Quantum free energy of two quartic wells joined by a spring at T = 1

With ħ and Boltzmann's constant 1, H = (p_x² + p_y²)/2 + V on the whole plane, and V = (x − y)² + x⁴ + (1/10)y⁴. Bound F = −T ln Z, where Z = tr e^(−H/T).

Bounds are rounded outwards (lower ones down, upper ones up), and the gaps between them come from the printed numbers, unless stated otherwise.

Expanded, V = x⁴ + (1/10)y⁴ + x² − 2xy + y².

Take a Gaussian state centred at 0 with covariances [1/3, 1/5; 1/5, 3/5] in position and [7/5, −1/5; −1/5, 6/5] in momentum. By Wick, ⟨x⁴⟩ = 1/3, ⟨y⁴⟩ = 27/25, ⟨x²⟩ = 1/3, ⟨xy⟩ = 1/5 and ⟨y²⟩ = 3/5, so ⟨H⟩ = 13/10 + 1/3 + 27/250 + 1/3 − 2/5 + 3/5 = 853/375. The covariances' product has eigenvalues (n + ½)² = (83 − √985)/150, (83 + √985)/150, and those Bose occupations give the entropy S = Σ[(n + 1)ln(n + 1) − n ln n] ≈ 1.1055. Any state has ⟨H⟩ − TS ≥ F (Gibbs–Bogoliubov), so F ≤ 1.1692.

Oscillator states |n,m⟩ of frequencies 7/3 and 5/3 have ⟨H⟩ ≈ 0.275510n² + 0.0540000m² + 1.87075n + 1.48733m + 1.67904, whose lowest values are 1.679, 3.220, 3.825, 4.870, 5.367, 6.523. By Peierls's inequality their Boltzmann factors sum to at most Z, so all those with n, m ≤ 17 together give F ≤ 1.3272.

From below, V = 2x² − 2xy + (6/5)y² − 7/20 + P with P = (x² − 1/2)² + (1/10)(y² − 1)² ≥ 0. Dropping P lowers every level, and leaves a harmonic well with floor −7/20, Hessian [4, −2; −2, 12/5] and ω² = (16 − 2√29)/5, (16 + 2√29)/5. The floor plus Σ T ln(2 sinh(ω/2T)), about −0.35000 + 0.06566 + 1.05283, gives F ≥ 0.7684.

Golden–Thompson, tr e^(A+B) ≤ tr e^A e^B, puts F above its classical value: Z ≤ (T/2π) ∫e^(−V/T). The first factor is 0.15915, and interval arithmetic puts the integral at most 2.8427, so F ≥ 0.7931.

Jensen's inequality for paths about their centroid (Feynman–Hibbs) smears V with variance 1/(12T) = 1/12 into x⁴ + (1/10)y⁴ + (3/2)x² − 2xy + (21/20)y² + 91/480. The same formula then bounds Z from below, with an integral of at least 1.9868, so F ≤ 1.1514.

Another split, picked for its gap in a larger basis, is V = 5x² − 2xy + (11/5)y² − 38/5 + P with P = (x² − 2)² + (1/10)(y² − 6)². Now keep P, and let Π project on the harmonic well's states of few quanta. The levels of ΠHΠ bound F from above. Replacing P by the smaller PΠ(ΠPΠ)⁻¹ΠP (Bazley–Fox) bounds it from below, and changes only finitely many harmonic levels, so the rest sum exactly. Gaps are relative to the estimated mean energy above V's minimum, Δ ≈ 2.26.
quanta | states | F ≥ | F ≤ | gap/Δ | time
1 | 3 | −1.673 | 1.433 | 137% | <0.01 s
2 | 6 | −0.097 | 1.249 | 60% | <0.01 s
4 | 15 | 1.071 | 1.146 | 3.3% | <0.01 s
6 | 28 | 1.1293 | 1.1326 | 0.15% | <0.01 s
8 | 45 | 1.13104 | 1.13125 | 0.0093% | 0.01 s
12 | 91 | 1.1311136 | 1.1311159 | 0.00010% | 0.03 s
16 | 153 | 1.1311141 | 1.1311142 | 4.4×10⁻⁶% | 0.07 s
With 15 states the first levels lie in [1.5758, 1.5767], [2.69, 2.73], [3.99, 4.02], [3.99, 4.04], [4.26, 5.40], [5.37, 5.96]. With the first split, 45 states would leave an unrounded gap of 0.12% of Δ. That split's harmonic bound beats the first row's lower bound.

These are the bounds on F over a range of temperatures, with each simple method's parameters chosen anew.
T | harmonic: F ≥ | classical: F ≥ | 153 states | Gaussian: F ≤ | Peierls: F ≤ | Hibbs: F ≤
2 | −1.190 | −0.759 | [−0.546, −0.545] | −0.451 | −0.243 | −0.540
1 | 0.768 | 0.793 | [1.131, 1.132] | 1.170 | 1.328 | 1.152
1/2 | 1.278 | 0.988 | [1.519, 1.520] | 1.537 | 1.646 | 1.617
1/4 | 1.369 | 0.792 | [1.573, 1.574] | 1.588 | 1.674 | 2.033